One electron on the bare nuclei of C₃H₇NO (SMILES COC1CN1)

The 12 nuclei of C₃H₇NO are fixed by this idealized Z-matrix, in bohr and degrees:
C1
O2 C1 2.7
C3 O2 2.7 C1 113
C4 C3 2.85 O2 116 C1 105
N5 C4 2.75 C3 59 O2 105
H6 C1 2.05 O2 110 C3 60
H7 C1 2.05 O2 110 C3 −60
H8 C1 2.05 O2 108 C3 180
H9 C3 2.05 O2 119 C1 −50
H10 C4 2.05 C3 118 N5 105
H11 C4 2.05 C3 119 N5 −105
H12 N5 1.95 C3 107 C4 105
One nonrelativistic electron in ℝ³ has H = −½Δ − Σ Zᵢ/rᵢ in atomic units. We enclose the deepest levels of this ion, C₃H₇NO³⁹⁺.

Bounds are rounded outwards (lower ones down, upper ones up). Percentages come from the printed numbers.

Near a nucleus Z, the other 11 attract by Φ + U₁ + U₂ + …, where the multipole Uₗ has the angular mean square (Mₗrˡ)²/(2l+1), so M₁ is the field. Its 1s level should be near e = −Z²/2 − Φ. Distances are shown rounded, but all sums use them unrounded.
C1: Φ = 8/2.7 + 6/4.50 + 6/6.41 + 7/6.998 + 3×1/2.05 + 1/5.12 + 1/7.77 + 1/6.65 + 1/7.18 ≈ 8.309, so e ≈ −26.309. The fields, 1.1 from O2, 0.30 from C3, 0.24 from H6, 0.24 from H7 and 7 more, combine to M₁ = 1.46; M₂ = 0.365 and M₃ = 0.251.
O2: Φ = 2×6/2.7 + 6/4.71 + 7/4.61 + 2×1/3.91 + 1/3.86 + 1/4.11 + 1/6.46 + 1/5.07 + 1/4.52 ≈ 8.825, so e ≈ −40.825. The fields, 0.82 from C1, 0.82 from C3, 0.33 from N5, 0.27 from C4 and 7 more, combine to M₁ = 1.27; M₂ = 0.485 and M₃ = 0.201.
C3: Φ = 6/4.50 + 8/2.7 + 6/2.85 + 7/2.76 + 2×1/4.996 + 1/6.24 + 1/2.05 + 1/4.22 + 1/4.24 + 1/3.82 ≈ 10.721, so e ≈ −28.721. The fields, 1.1 from O2, 0.92 from N5, 0.74 from C4, 0.30 from C1 and 7 more, combine to M₁ = 1.15; M₂ = 0.501 and M₃ = 0.295.
C4: Φ = 6/6.41 + 8/4.71 + 6/2.85 + 7/2.75 + 1/7.34 + 1/6.11 + 1/8.04 + 1/4.26 + 2×1/2.05 + 1/3.90 ≈ 9.178, so e ≈ −27.178. The fields, 0.93 from N5, 0.74 from C3, 0.36 from O2, 0.24 from H10 and 7 more, combine to M₁ = 1.66; M₂ = 0.384 and M₃ = 0.210.
N5: Φ = 6/6.998 + 8/4.61 + 6/2.76 + 6/2.75 + 1/7.65 + 1/7.48 + 1/8.46 + 1/4.03 + 2×1/4.09 + 1/1.95 ≈ 8.582, so e ≈ −33.082. The fields, 0.79 from C4, 0.79 from C3, 0.38 from O2, 0.26 from H12 and 7 more, combine to M₁ = 1.84; M₂ = 0.348 and M₃ = 0.167.

Cutting space into disjoint balls and their exterior, with Neumann conditions, lowers every level. For a nucleus alone in a ball of radius d, the slopes of hydrogen's regular s and p solutions at Zd give floors, in units of Z²: O (d = 0.7) has its first two levels above −0.503×64 and −0.181×64; N (d = 0.8) has its first two levels above −0.503×49 and −0.181×49; C (d = 0.9) has its first two levels above −0.504×36 and −0.183×36; H (d = 0.6) has no level under −2.557. In O2's ball the others attract by at most Σ Z/(distance − 0.7) ≈ 2×6/2 + 6/4.01 + 7/3.91 + 2×1/3.21 + 1/3.16 + 1/3.41 + 1/5.76 + 1/4.37 + 1/3.82, which rounds up to 11.2. The exterior's potential is harmonic, so it is lowest on some ball's surface. For each ball, here are that attraction, the floors under its first two levels, and the floor under the potential on its surface.
ball | others | first | second | surface
C1 | 11.7 | −29.9 | −18.3 | −18.4
O2 | 11.2 | −43.4 | −22.8 | −22.7
C3 | 15.5 | −33.7 | −22.1 | −22.2
C4 | 13.0 | −31.2 | −19.6 | −19.7
N5 | 11.5 | −36.2 | −20.4 | −20.3
H12 (the worst H) | 12.9 | −15.5 | – | −14.6
So at most 5 levels lie under ρ = −22.8, set by O2's second level, and the ground energy is at least −43.4, against −800 for the united atom.

With that count, Temple's lower bound lies about σ²/(−22.8 − e) under the energy of a trial function with variance σ². A plain 1s has σ² ≈ M₁²/Z² + 9M₂²/2Z⁴ + 45M₃²/Z⁶. The factor 1 + Σ Uₗ(1/(lZ²) + r/((l+1)Z)), over l ≤ L, cancels those multipoles and gains about 9M₁²/4Z⁴ + 15M₂²/2Z⁶ + 525M₃²/8Z⁸.
C1: σ² ≈ 1.46²/36 + 0.365²/288 + 0.251²/1037 ≈ 0.060, and with every remainder bounded it is at most 0.061, costing 0.061/3.51 = 0.017. Polarizing gains 0.0037 + 2.1×10⁻⁵ + 2.5×10⁻⁶, and leaves σ² ≤ 0.0011, 0.00024, 0.00016 for L = 1, 2, 3.
O2: σ² ≈ 1.27²/64 + 0.485²/910 + 0.201²/5825 ≈ 0.025, and with every remainder bounded it is at most 0.026, costing 0.026/18.0 = 0.0014. Polarizing gains 0.00089 + 6.7×10⁻⁶ + 1.6×10⁻⁷, and leaves σ² ≤ 0.00028, 1.5×10⁻⁵, 6.3×10⁻⁶ for L = 1, 2, 3.
C3: σ² ≈ 1.15²/36 + 0.501²/288 + 0.295²/1037 ≈ 0.038, and with every remainder bounded it is at most 0.038, costing 0.038/5.92 = 0.0064. Polarizing gains 0.0023 + 4.0×10⁻⁵ + 3.4×10⁻⁶, and leaves σ² ≤ 0.0011, 0.00017, 5.6×10⁻⁵ for L = 1, 2, 3.
C4: σ² ≈ 1.66²/36 + 0.384²/288 + 0.210²/1037 ≈ 0.077, and with every remainder bounded it is at most 0.078, costing 0.078/4.38 = 0.018. Polarizing gains 0.0048 + 2.4×10⁻⁵ + 1.7×10⁻⁶, and leaves σ² ≤ 0.0012, 0.00027, 0.00022 for L = 1, 2, 3.
N5: σ² ≈ 1.84²/49 + 0.348²/534 + 0.167²/2614 ≈ 0.069, and with every remainder bounded it is at most 0.070, costing 0.070/10.3 = 0.0068. Polarizing gains 0.0032 + 7.7×10⁻⁶ + 3.2×10⁻⁷, and leaves σ² ≤ 0.00047, 9.4×10⁻⁵, 8.0×10⁻⁵ for L = 1, 2, 3.

Lehmann's method treats the 5 functions together: if (H−λ)(H−ρ) is negative on the span of m of them, m levels lie between λ and ρ. Terms between sites are bounded by Cauchy–Schwarz. This and Ritz's upper bounds take 0.6 s of interval arithmetic. The table has each level's enclosure without polarization, its widths before rounding as L grows, and the best enclosure.
level | near | L=0 | widths at L=1, 2, 3 | best | width/Φ
1 | O2 | [−40.8264, −40.8249] | 2×10⁻⁵, 8×10⁻⁷, 3×10⁻⁷ | [−40.8258568, −40.8258564] | 5×10⁻⁶%
2 | N5 | [−33.0884, −33.0815] | 4×10⁻⁵, 8×10⁻⁶, 7×10⁻⁶ | [−33.084772, −33.084765] | 8×10⁻⁵%
3 | C3 | [−28.7276, −28.7210] | 0.0002, 3×10⁻⁵, 9×10⁻⁶ | [−28.723435, −28.723425] | 9×10⁻⁵%
4 | C4 | [−27.196, −27.177] | 0.0003, 6×10⁻⁵, 4×10⁻⁵ | [−27.18258, −27.18253] | 0.0005%
5 | C1 | [−26.327, −26.308] | 0.0003, 6×10⁻⁵, 4×10⁻⁵ | [−26.31271, −26.31266] | 0.0006%

The C levels spread over at least 2.41, from C3 up to C1. To more digits C4's e is in [−27.1776952, −27.1776951], so level 4 lies between 0.00483 and 0.00489 below it. The balls' −43.4 was 6.3% too low.